A lower bound worked in full for HNCHO, (3e, 3o)

The model geometry is C1, with these bond lengths in Å: C–N 1.38; C–O 1.20; N–H1 1.02; C–H2 1.12. Angles: O–C–N 126°, H2–C–N 111°, H1–N–C 113°. Dihedrals: O–C–N–H1 −111°, H2–C–N–H1 74°. H is the Coulomb Hamiltonian of 3 electrons in the 3 natural orbitals of a doublet CASSCF/cc-pVDZ solution, with 10 inner orbitals kept full.

Orbitals (main atomic weights):
1: π(C–O); O 2p 65%, C 2p 32%
2: N 2p
3: π*(C–O); C 2p 58%, O 2p 33%

With E_pq = Σ_σ a†_pσ a_qσ, and leaving out the constant energy of the nuclei and inner orbitals, H = Σ h_pq E_pq + ½ Σ (pq|rs)(E_pq E_rs − δ_qr E_ps). The integrals below, rounded to whole millihartrees (mEh), define this finite model, whose lower bounds say nothing about the continuum. Those not related to them by permutation symmetry are zero.
h₁₁ = −1378, h₂₂ = −1056, h₃₃ = −945, h₁₂ = −4, h₁₃ = −82, h₂₃ = −26
(11|11) = 585, (22|22) = 658, (33|33) = 573, (11|22) = 267, (11|33) = 556, (22|33) = 301
(12|12) = 4, (13|13) = 175, (23|23) = 6
(11|12) = 21, (11|13) = 116, (11|23) = 22, (12|13) = 17, (12|22) = −20, (12|23) = 2, (12|33) = 15, (13|22) = −44, (13|23) = 13, (13|33) = 69, (22|23) = −26, (23|33) = 19

Enclose its lowest doublet energy E by a trial state and a certificate short enough to check.

Energy bounds are rounded outwards (lower ones down, upper ones up), and floors on eigenvalues and the certificate's constant are rounded down. Gaps come from the printed energies.

The determinant Φ with occupations |210⟩ has E₀ = 2h₁₁ + h₂₂ + (11|11) + 2(11|22) − (12|12) = −2697. These orthogonal functions have its spin:
E₃₁²Φ/2, with coupling to Φ (13|13) = 175, lies −2h₁₁ + 2h₃₃ − (11|11) + (33|33) − 2(11|22) + 2(22|33) + (12|12) − (23|23) = 920 above it
E₂₁E₃₁Φ, with coupling to Φ (12|13) = 17, lies −2h₁₁ + h₂₂ + h₃₃ − (11|11) + (22|22) − 2(11|22) + 2(22|33) + (12|12) − (23|23) = 894 above it
On Φ and these, H − E₀ has the lower triangle [0; 175, 920; 17, −33, 894]. The coefficients 1, −0.18, −0.02 give E ≤ −2697 − 33.752/1.0328 ≤ −2729.68. Full CI, which is numerically exact, gives E ≤ −2729.980, so the correlation energy E₀ − E is 32.980 mEh.

On 3 electrons, H is a sum over pairs of K = (h + h′)/2 + v, where h and h′ act on the pair's two electrons and v is their repulsion. A doublet has on average 1.5 singlet and 1.5 triplet pairs. Each costs at least K's lowest eigenvalue for its spin (the D condition). The normalized pair 11 has 2×(−1378)/2 + 585 = −793.0, and 12 has (−1378 − 1056)/2 + 267 ± 4. Here are K's blocks, as rounded lower triangles, each with a floor on its eigenvalues that was proved by exact elimination.
Singlet 11, 12, 13, 22, 23, 33: [−793.0; 26.9, −946.0; 106.1, 26.0, −430.5; 4.0, −31.1, 2.8, −398.0; 24.0, −83.0, 26.0, −55.2, −693.5; 175.0, 18.4, 39.6, 6.0, 8.5, −372.0] ≥ −980.9
Triplet 12, 13, 23: [−954.0; −8.0, −780.5; 87.0, 0, −705.5] ≥ −981.8
So E ≥ −1.5×980.9 − 1.5×981.8 ≥ −2944.1, a gap of 649% of the correlation energy.

Holes give the Q condition. The full shell has the Fock elements F₁₁ = −1378 + 585 + 2×267 − 4 + 2×556 − 175 = 674, F₂₂ = −1056 + 658 + 2×267 − 4 + 2×301 − 6 = 728, F₃₃ = −945 + 573 + 2×556 − 175 + 2×301 − 6 = 1161, F₁₂ = 14, F₁₃ = 13 and F₂₃ = −6, and the energy tr(h + F) = −816. Its 3 holes have −F for h and the same repulsion, and form 1.5 singlet and 1.5 triplet pairs.
Singlet 11, 12, 13, 22, 23, 33: [−89.0; 19.8, −430.0; 154.9, 42.0, −186.5; 4.0, −38.2, 2.8, −70.0; 24.0, −48.5, 21.0, −32.5, −637.5; 175.0, 18.4, 88.4, 6.0, 31.1, −588.0] ≥ −673.8
Triplet 12, 13, 23: [−438.0; 8.0, −536.5; 52.5, −5.0, −649.5] ≥ −662.2
So E ≥ −816 − 1.5×673.8 − 1.5×662.2 = −2820.0, a gap of 273%.

Subtracting squares first does better. Let γ_pq = ⟨E_pq⟩ and Γ_pq,rs = Σ_στ ⟨a†_pσ a†_qτ a_sτ a_rσ⟩ = Γ_qp,sr = Γ_rs,pq in a real state, so that ⟨H⟩ = Σ h_pq γ_pq + ½ Σ (pr|qs) Γ_pq,rs. ‖B‖² is ⟨B†B⟩ summed over any spin components, and P†_pq = a†_p↑a†_q↓ + a†_q↑a†_p↓ (one term if p = q).
s₁ = ‖P†₁₁ + 0.19P†₃₃ + 0.07P†₁₂ + 0.04P†₂₃‖² = 1.0491 − 1.0049γ₁₁ − 0.0065γ₂₂ − 0.0377γ₃₃ − 0.14γ₁₂ − 0.0056γ₁₃ − 0.0152γ₂₃ + 0.5Γ₁₁,₁₁ + 0.0049Γ₁₂,₁₂ + 0.0049Γ₁₂,₂₁ + 0.0016Γ₂₃,₂₃ + 0.0016Γ₂₃,₃₂ + 0.01805Γ₃₃,₃₃ + 0.14Γ₁₁,₁₂ + 0.08Γ₁₁,₂₃ + 0.19Γ₁₁,₃₃ + 0.0056Γ₁₂,₂₃ + 0.0056Γ₁₂,₃₂ + 0.0266Γ₁₂,₃₃ + 0.0152Γ₂₃,₃₃
s₂ = ‖P†₁₃ + 0.72P†₁₁ + 0.14P†₃₃ + 0.07P†₁₂‖² = 2.5478 − 1.5233γ₁₁ − 0.0049γ₂₂ − 1.0196γ₃₃ − 0.1008γ₁₂ − 1.72γ₁₃ − 0.14γ₂₃ + 0.2592Γ₁₁,₁₁ + 0.0049Γ₁₂,₁₂ + 0.0049Γ₁₂,₂₁ + Γ₁₃,₁₃ + Γ₁₃,₃₁ + 0.0098Γ₃₃,₃₃ + 0.1008Γ₁₁,₁₂ + 1.44Γ₁₁,₁₃ + 0.1008Γ₁₁,₃₃ + 0.14Γ₁₂,₁₃ + 0.14Γ₁₂,₃₁ + 0.0196Γ₁₂,₃₃ + 0.28Γ₁₃,₃₃
s₃ = ‖P†₁₂ − 0.89P†₁₁ + 0.59P†₁₃ − 0.15P†₃₃‖² = 3.5108 − 2.1402γ₁₁ − γ₂₂ − 0.3706γ₃₃ + 1.78γ₁₂ + 1.2272γ₁₃ − 1.18γ₂₃ + 0.39605Γ₁₁,₁₁ + Γ₁₂,₁₂ + Γ₁₂,₂₁ + 0.3481Γ₁₃,₁₃ + 0.3481Γ₁₃,₃₁ + 0.01125Γ₃₃,₃₃ − 1.78Γ₁₁,₁₂ − 1.0502Γ₁₁,₁₃ + 0.1335Γ₁₁,₃₃ + 1.18Γ₁₂,₁₃ + 1.18Γ₁₂,₃₁ − 0.3Γ₁₂,₃₃ − 0.177Γ₁₃,₃₃

In ⟨H⟩ − 391.5s₁ − 203s₂ − 1.9s₃, these coefficients change:
constant: −1.0491×391.5 − 2.5478×203 − 3.5108×1.9 ≥ −934.6
γ₁₁: −1378 + 1.0049×391.5 + 1.5233×203 + 2.1402×1.9 ≈ −671.29
γ₂₂: −1056 + 0.0065×391.5 + 0.0049×203 + 1.9 ≈ −1050.56
γ₃₃: −945 + 0.0377×391.5 + 1.0196×203 + 0.3706×1.9 ≈ −722.56
γ₁₂: −8 + 0.14×391.5 + 0.1008×203 − 1.78×1.9 ≈ 63.89
γ₁₃: −164 + 0.0056×391.5 + 1.72×203 − 1.2272×1.9 ≈ 185.02
γ₂₃: −52 + 0.0152×391.5 + 0.14×203 + 1.18×1.9 ≈ −15.39
Γ₁₁,₁₁: 292.5 − 0.5×391.5 − 0.2592×203 − 0.39605×1.9 ≈ 43.38
Γ₁₂,₁₂: 267 − 0.0049×391.5 − 0.0049×203 − 1.9 ≈ 262.19
Γ₁₂,₂₁: 4 − 0.0049×391.5 − 0.0049×203 − 1.9 ≈ −0.81
Γ₁₃,₁₃: 556 − 203 − 0.3481×1.9 ≈ 352.34
Γ₁₃,₃₁: 175 − 203 − 0.3481×1.9 ≈ −28.66
Γ₂₃,₂₃: 301 − 0.0016×391.5 ≈ 300.37
Γ₂₃,₃₂: 6 − 0.0016×391.5 ≈ 5.37
Γ₃₃,₃₃: 286.5 − 0.01805×391.5 − 0.0098×203 − 0.01125×1.9 ≈ 277.42
Γ₁₁,₁₂: 42 − 0.14×391.5 − 0.1008×203 + 1.78×1.9 ≈ −29.89
Γ₁₁,₁₃: 232 − 1.44×203 + 1.0502×1.9 ≈ −58.32
Γ₁₁,₂₃: 34 − 0.08×391.5 = 2.68
Γ₁₁,₃₃: 175 − 0.19×391.5 − 0.1008×203 − 0.1335×1.9 ≈ 79.9
Γ₁₂,₁₃: 44 − 0.14×203 − 1.18×1.9 ≈ 13.34
Γ₁₂,₂₃: 4 − 0.0056×391.5 ≈ 1.81
Γ₁₂,₃₁: 34 − 0.14×203 − 1.18×1.9 ≈ 3.34
Γ₁₂,₃₂: −88 − 0.0056×391.5 ≈ −90.19
Γ₁₂,₃₃: 26 − 0.0266×391.5 − 0.0196×203 + 0.3×1.9 ≈ 12.18
Γ₁₃,₃₃: 138 − 0.28×203 + 0.177×1.9 ≈ 81.5
Γ₂₃,₃₃: 38 − 0.0152×391.5 ≈ 32.05
Sharing each, unrounded, among its equal moments gives new integrals, and a new K.
Singlet 11, 12, 13, 22, 23, 33: [−584.53; 1.45, −599.55; 24.17, 4.49, −373.24; 4.00, −5.70, 2.83, −392.56; 1.90, 2.06, 43.97, −42.21, −580.81; 79.90, 8.61, 123.04, 6.00, 17.22, −167.71] ≥ −599.94
Triplet 12, 13, 23: [−597.92; 1.15, −315.92; −0.26, 17.97, −591.56] ≥ −597.95
So E ≥ −934.6 − 1.5×599.94 − 1.5×597.95 ≥ −2731.44, a gap of 4.4%, and with the short trial state −2731.44 ≤ E ≤ −2729.68.

What each square buys, with the weights optimized afresh each time:
square | E ≥ with those up to it | E ≥ with all but it
s₁ | −2865.5 | −2904.4
s₂ | −2732.4 | −2865.5
s₃ | −2731.5 | −2732.4

A semidefinite program over all squares of aa, a†a† and a†a (DQG) certifies −2729.984 (a gap of 0.012%, in 0.01 s). Adding T1 and T2′, the sums of two squares of cubic operators whose three-electron terms cancel, gives −2729.981 (exact but for rounding).